Testing whether energies add for a quartic double well

(a) A particle on the line has H = −d²/dx² + V with V = x⁴/2 − x³ − x² (ħ²/2m = 1). E₀ is its lowest energy. Let e₁ and e₂ be the corresponding energies with V replaced by V₁ = x⁴/4 − x² and by V₂ = x⁴/4 − x³. Prove or refute the claim E₀ ≥ e₁ + e₂.
(b) As in (a), with V = x⁴/2 − x³ − 9x², V₁ = x⁴/4 − x³ and V₂ = x⁴/4 − 9x².

Bounds are rounded outwards (lower ones down, upper ones up). Percentages and bounds on e₁ + e₂ come from the rounded numbers as printed.

(a) Adding the two Hamiltonians counts the kinetic energy twice, so the claim is not automatic. For real W(x), integrating ‖ψ′ + Wψ‖² by parts gives H = A†A + U, with A = d/dx + W and U = V + W′ − W². As A†A ≥ 0, H ≥ inf U, and a number lies under U if the difference can be written with no negative term.

For V₁. Take ψ = φ = e^(−x²/4), so that ψ′/φ = −x/2. Averaging over the normalized φ², x is Gaussian with mean 0 and variance 1, so ⟨x²⟩ = 1 and ⟨x⁴⟩ = 3. Then
  kinetic = ⟨x²/4⟩ = 1/4
  potential = ⟨x⁴/4 − x²⟩ = 3/4 − 1 = −1/4
and e₁ ≤ 1/4 − 1/4 = 0.

For V₂. Take ψ = φ = e^(−(x − 11/4)²), so that ψ′/φ = 11/2 − 2x. Averaging over the normalized φ², x is Gaussian with mean 11/4 and variance 1/4, so ⟨x⟩ = 11/4, ⟨x²⟩ = 125/16, ⟨x³⟩ = 1463/64 and ⟨x⁴⟩ = 17593/256. Then
  kinetic = ⟨4x² − 22x + 121/4⟩ = 125/4 − 121/2 + 121/4 = 1
  potential = ⟨x⁴/4 − x³⟩ = 17593/1024 − 1463/64 = −5815/1024
and e₂ ≤ 1 − 5815/1024 = −4791/1024 < −4.67.

For V. With W = ax², U = (1/2 − a²)x⁴ − x³ − x² + 2ax, and inf U is largest near a = 0.120. For W = x²/4,
  W′ = x/2 and W² = x⁴/16
  U = 7x⁴/16 − x³ − x² + x/2
  U + 21/5 = 7x⁴/16 − x³ − x² + x/2 + 21/5 = (7/16)(x² − 8x/7 − 11/5)² + (17/49)(x − 49/20)² + 13x²/1960 ≥ 0
so E₀ ≥ −21/5 = −4.2.

So e₁ + e₂ ≤ −4.67 < −4.20 ≤ E₀, and the claim is true here. Numerically (uncertified) e₁ ≈ −0.130, e₂ ≈ −4.732 and E₀ ≈ −1.972, so the sum is off by 142% of the zero-point energy (2.03).

(b) For V₁. Take ψ = φ = e^(−(x − 11/4)²), so that ψ′/φ = 11/2 − 2x. Averaging over the normalized φ², x is Gaussian with mean 11/4 and variance 1/4, so ⟨x⟩ = 11/4, ⟨x²⟩ = 125/16, ⟨x³⟩ = 1463/64 and ⟨x⁴⟩ = 17593/256. Then
  kinetic = ⟨4x² − 22x + 121/4⟩ = 125/4 − 121/2 + 121/4 = 1
  potential = ⟨x⁴/4 − x³⟩ = 17593/1024 − 1463/64 = −5815/1024
and e₁ ≤ 1 − 5815/1024 = −4791/1024 < −4.67.

For V₂. Take ψ = φ = e^(−9(x + 25/6)²/4), so that ψ′/φ = −9x/2 − 75/4. Averaging over the normalized φ², x is Gaussian with mean −25/6 and variance 1/9, so ⟨x⟩ = −25/6, ⟨x²⟩ = 629/36 and ⟨x⁴⟩ = 405673/1296. Then
  kinetic = ⟨81x²/4 + 675x/4 + 5625/16⟩ = 5661/16 − 5625/8 + 5625/16 = 9/4
  potential = ⟨x⁴/4 − 9x²⟩ = 405673/5184 − 629/4 = −409511/5184
and e₂ ≤ 9/4 − 409511/5184 < −76.74.

For V. With W = bx² + a, U = (1/2 − b²)x⁴ − x³ − (2ab + 9)x² + 2bx − a², and inf U is largest near a = −8.71 and b = 0.599. For W = 3x²/5 − 87/10,
  W′ = 6x/5 and W² = 9x⁴/25 − 261x²/25 + 7569/100
  U = 7x⁴/50 − x³ + 36x²/25 + 6x/5 − 7569/100
  U + 1217/16 = 7x⁴/50 − x³ + 36x²/25 + 6x/5 + 149/400 = (7/50)(x² − 25x/7 − 5/4)² + (3/700)(x − 35/6)² + 19/2400 ≥ 0
so E₀ ≥ −1217/16 > −76.07.

So e₁ + e₂ ≤ −81.41 < −76.07 ≤ E₀, and the claim is true here. Numerically (uncertified) e₁ ≈ −4.732, e₂ ≈ −76.786 and E₀ ≈ −75.782, so the sum is off by 119% of the zero-point energy (4.84).